5 to 50 fermions held together by springs and Coulomb repulsion

N identical fermions move in the three-dimensional continuum at zero total momentum, with H = Σpᵢ²/2m + Σv(rᵢⱼ) over all pairs and v(r) = r² + 0.5/r. Units are ħ = m = 1. They have three spin states. Bound the bottom E of the spectrum when these hold 2 + 2 + 1, 3 + 2 + 2, 9 + 9 + 4 or 20 + 16 + 14 particles.

Bounds are rounded outwards (lower ones down, upper ones up), with each boson energy in the summary rounded up. Gaps come from the printed numbers.

Pairs. At zero total momentum H is the sum over pairs of ap² + v with a = 2/N (Hall–Post), so an even pair is above that operator's lowest even level, and an odd pair above its lowest odd one. Even pairs outnumber odd ones by at most Σ(column − row) over the Young diagram whose columns are the spin populations.
Stars. H is also half the sum, over each choice of a central particle, of the others moving independently around it in ap² + v with a = 1/(N − 1) (Lévy-Leblond). They must fill its levels by Pauli's rule. Let Fₙ be the sum of the lowest n states; labels such as 1p count the levels within a partial wave. A spin state with n particles then contributes [(N − n)Fₙ + nFₙ₋₁]/2.
Upper bounds come from determinants of oscillator orbitals, the lowest being exp(−r²/2s), filled in the order x, y, z, xx, xy, xz, yy, …. With Q quanta, their internal kinetic energy is (Q + (3/2)(N − 1))/2s, and their potential energy is a sum of Talmi integrals Iₖ, the means of v in the densities r²ᵏ exp(−r²/2s). As v is convex in r², any tangent α + λr² lies below it, and that solvable problem bounds E from the same side (envelope theory).

N = 2 + 2 + 1. At a = 2/5 the even and odd levels are at least 2.562 and 3.624. The diagram gives 2, so at least 4 of the 10 pairs are odd, and E ≥ 6 × 2.562 + 4 × 3.624 ≥ 29.86. At a = 1/4 the lowest states are at or above 2.230 (1s) and 3.015 (1p ×3), so E ≥ 3 F₂ + 4 F₁ = 3 × 5.245 + 4 × 2.230 ≥ 24.65. The determinant has Q = 2 and ⟨H⟩ = 4/s + (23/4)I₀ + (7/2)I₁ + (3/4)I₂. At s = 0.354, I₀, I₁, … ≈ 1.733, 2.217, 2.836, so ⟨H⟩ ≈ 11.30 + 19.85 and E ≤ 31.15. The tangent at r = 1.17 has α ≈ 0.64103 and λ ≈ 0.84391, so E ≥ 10α + 8√(10λ) ≥ 29.65.

N = 3 + 2 + 2. At a = 2/7 the even and odd levels are at least 2.315 and 3.172. The diagram gives 1, so at least 10 of the 21 pairs are odd, and E ≥ 11 × 2.315 + 10 × 3.172 ≥ 57.18. At a = 1/6 the lowest states are at or above 2.010 (1s) and 2.605 (1p ×3), so E ≥ 2 F₃ + 6.5 F₂ + 2 F₁ = 2 × 7.220 + 6.5 × 4.615 + 2 × 2.010 ≥ 48.45. The determinant has Q = 4 and ⟨H⟩ = 6.5/s + (39/4)I₀ + (17/2)I₁ + (11/4)I₂. At s = 0.303, I₀, I₁, … ≈ 1.63375, 1.99817, 2.50753, so ⟨H⟩ ≈ 21.452 + 39.809 and E ≤ 61.27. The tangent at r = 1.13 has α ≈ 0.6637 and λ ≈ 0.8267, so E ≥ 21α + 13√(14λ) ≥ 58.16.

N = 9 + 9 + 4. At a = 1/11 the even and odd levels are at least 1.770 and 2.148. The diagram gives −61, so at least 146 of the 231 pairs are odd, and E ≥ 85 × 1.770 + 146 × 2.148 ≥ 464.0. At a = 1/21 the lowest states are at or above 1.596 (1s), 1.818 (1p ×3) and 2.135 (1d ×5), so E ≥ 13 F₉ + 9 F₈ + 9 F₄ + 2 F₃ = 13 × 17.725 + 9 × 15.590 + 9 × 7.050 + 2 × 5.232 ≥ 444.6. The determinant has Q = 29 and ⟨H⟩ = 30.25/s + (211/4)I₀ + 113I₁ + (1/4)I₂ + (109/2)I₃ + (21/2)I₄. At s = 0.181, I₀, I₁, … ≈ 1.480715, 1.530143, 1.767115, 2.057670, 2.372040, so ⟨H⟩ ≈ 167.13 + 388.51 and E ≤ 555.7. The tangent at r = 1 has α ≈ 0.7500 and λ ≈ 0.7500, so E ≥ 231α + 60.5√(44λ) ≥ 520.7.

N = 20 + 16 + 14. At a = 1/25 the even and odd levels are at least 1.559 and 1.750. The diagram gives −357, so at least 791 of the 1225 pairs are odd, and E ≥ 434 × 1.559 + 791 × 1.750 ≥ 2060. At a = 1/49 the lowest states are at or above 1.449 (1s), 1.551 (1p ×3), 1.719 (1d ×5), 1.923 (1f ×7), 1.960 (2s) and 2.076 (2p ×3), so E ≥ 15 F₂₀ + 10 F₁₉ + 17 F₁₆ + 8 F₁₅ + 18 F₁₄ + 7 F₁₃ = 15 × 36.346 + 10 × 34.270 + 17 × 28.158 + 8 × 26.235 + 18 × 24.312 + 7 × 22.389 ≥ 2170. The determinant has Q = 105 and ⟨H⟩ = 89.25/s + ⟨V⟩. At s = 0.126, ⟨H⟩ ≈ 708 + 1962 and E ≤ 2670. The tangent at r = 0.935 has α ≈ 0.8021 and λ ≈ 0.6942, so E ≥ 1225α + 178.5√(100λ) ≥ 2469.

Summary. The first bound puts every pair in the even level. The gap is between the best lower bound and the upper one, relative to the trial state's kinetic energy.
N | no Pauli rule | parity | stars | envelope | upper bound | gap
2 + 2 + 1 | 25.62 | 29.86 | 24.65 | 29.65 | 31.15 | 11% (parity)
3 + 2 + 2 | 48.61 | 57.18 | 48.45 | 58.16 | 61.27 | 14% (envelope)
9 + 9 + 4 | 408.8 | 464.0 | 444.6 | 520.7 | 555.7 | 21% (envelope)
20 + 16 + 14 | 1909 | 2060 | 2170 | 2469 | 2670 | 28% (envelope)
Subtracting the energy of a Gaussian state of as many bosons proves that antisymmetry costs at least 29.86 − 25.77 = 4.09 for N = 5, 58.16 − 49.01 = 9.15 for N = 7, 520.7 − 420.0 = 100.7 for N = 22 and 2469 − 2012 = 457 for N = 50.